Ground state of a quantum graph with four independent loops and seven Dirichlet ends

The wires are AB, AD, BC, BD, BE, EF, EG, EH, FI, FK, GJ, HJ, HK, IK, AO, CO, CO, DO, GO, IO, JO of length 1. On each, the Hamiltonian is −d²/dx². At an end marked O, ψ = 0. At the vertices A to K, ψ is continuous and its outgoing slopes add up to zero. Bound the lowest level λ₁.

Bounds are rounded outwards (lower ones down, upper ones up), and the tabulated energies are rounded up. Gaps come from the printed bounds.

The total length is 21, and every point has two routes to O that share no wire, so rearrangement onto an interval gives λ₁ ≥ π²/441 ≥ 0.0223.

The torsion function w solves −w″ = 1. Its vertex values, named after the vertices, obey Σ(own − neighbour's)/ℓ = Σℓ/2, summed over a vertex's wires, of lengths ℓ:

6A − 2B − 2D = 3
−A + 4B − C − D − E = 2
−2B + 6C = 3
−2A − 2B + 6D = 3
−B + 4E − F − G − H = 2
−2E + 6F − 2I − 2K = 3
−2E + 6G − 2J = 3
−2E + 6H − 2J − 2K = 3
−2F + 6I − 2K = 3
−2G − 2H + 6J = 3
−2F − 2H − 2I + 6K = 3

So (A, B, C, D, E, F, G, H, I, J, K) = (1176, 1593, 784, 1176, 2224, 2454, 1505, 2332, 1898, 1532, 2481)/506.

wire | ℓ | w, with x from the first end | maximum | ∫w | ∫w²
AB | 1 | 588/253 + 335x/253 − x²/2 | 3.148 at B | 2.8195 | 8.01
AD | 1 | 588/253 + x/2 − x²/2 | 2.449 at x = 1/2 | 2.4074 | 5.80
BC | 1 | 1593/506 − 278x/253 − x²/2 | 3.148 at B | 2.4321 | 6.13
BD | 1 | 1593/506 − 82x/253 − x²/2 | 3.148 at B | 2.8195 | 8.01
BE | 1 | 1593/506 + 442x/253 − x²/2 | 4.395 at E | 3.8551 | 14.99
EF | 1 | 1112/253 + 21x/22 − x²/2 | 4.851 at x = 21/22 | 4.7059 | 22.16
EG | 1 | 1112/253 − 233x/253 − x²/2 | 4.395 at E | 3.7681 | 14.37
EH | 1 | 1112/253 + 361x/506 − x²/2 | 4.650 at x = 361/506 | 4.5853 | 21.03
FI | 1 | 1227/253 − 303x/506 − x²/2 | 4.850 at F | 4.3837 | 19.32
FK | 1 | 1227/253 + 140x/253 − x²/2 | 5.003 at x = 140/253 | 4.9598 | 24.60
GJ | 1 | 1505/506 + 140x/253 − x²/2 | 3.127 at x = 140/253 | 3.0843 | 9.51
HJ | 1 | 106/23 − 547x/506 − x²/2 | 106/23 at H | 3.9015 | 15.43
HK | 1 | 106/23 + 201x/253 − x²/2 | 4.924 at x = 201/253 | 4.8393 | 23.43
IK | 1 | 949/253 + 38x/23 − x²/2 | 4.903 at K | 4.4104 | 19.56
AO | 1 | 588/253 − 923x/506 − x²/2 | 2.324 at A | 1.2454 | 2.00
CO | 1 | 392/253 − 531x/506 − x²/2 | 1.549 at C | 0.8580 | 0.94
CO | 1 | 392/253 − 531x/506 − x²/2 | 1.549 at C | 0.8580 | 0.94
DO | 1 | 588/253 − 923x/506 − x²/2 | 2.324 at D | 1.2454 | 2.00
GO | 1 | 1505/506 − 626x/253 − x²/2 | 2.974 at G | 1.5705 | 3.21
IO | 1 | 949/253 − 1645x/506 − x²/2 | 3.751 at I | 1.9588 | 5.01
JO | 1 | 766/253 − 1279x/506 − x²/2 | 3.028 at J | 1.5972 | 3.32

For a positive function, the least value of −w″/w is a lower bound (Barta), so λ₁ ≥ 1/max w ≥ 0.1998. As a trial state, w gives λ₁ ≤ ∫w/∫w² ≈ 62.31/229.8, at most 0.2712.

Grounding one more vertex (ψ = 0 there) gives a lowest level of at most λ₂. The new torsion function peaks at 4.709 for A, 4.147 for B, 4.837 for C, 4.709 for D, 2.384 for E, 2.431 for F, 3.962 for G, 2.546 for H, 3.170 for I, 3.898 for J and 2.590 for K. With E grounded it has A = 3/2, B = 3/2, C = 1, D = 3/2, F = 33/17, G = 33/34, H = 30/17, I = 33/17, J = 24/17, K = 81/34 and peaks on FK and on IK, so Barta gives λ₂ ≥ 0.419.

With more digits, the energy of w is 62.30534/229.7669 ≈ 0.271168, and its variance is 21/229.7669 − 0.271168² ≈ 0.017865. Temple's bound is 0.271168 − 0.017865/(0.419 − 0.271168), so λ₁ ≥ 0.1503, no better than Barta's 0.1998. Each further step solves −v″ = w and replaces w by v. The table gives its energy and variance, and Temple's bound both with λ₂ ≥ 0.419 and with λ₂ ≥ 0.703, which an exact count of levels proves.

step | upper | variance | lower, with 0.419 | with 0.703 | smaller gap/upper | time so far
1 | 0.27117 | 0.017865 | 0.1503 | 0.2297 | 15% | <1 ms
2 | 0.25967 | 0.000683 | 0.2553 | 0.2581 | 0.60% | 4 ms
3 | 0.25842 | 8.6×10⁻⁵ | 0.25788 | 0.25822 | 0.077% | 6 ms
4 | 0.258254 | 1.143×10⁻⁵ | 0.258182 | 0.258228 | 0.010% | 10 ms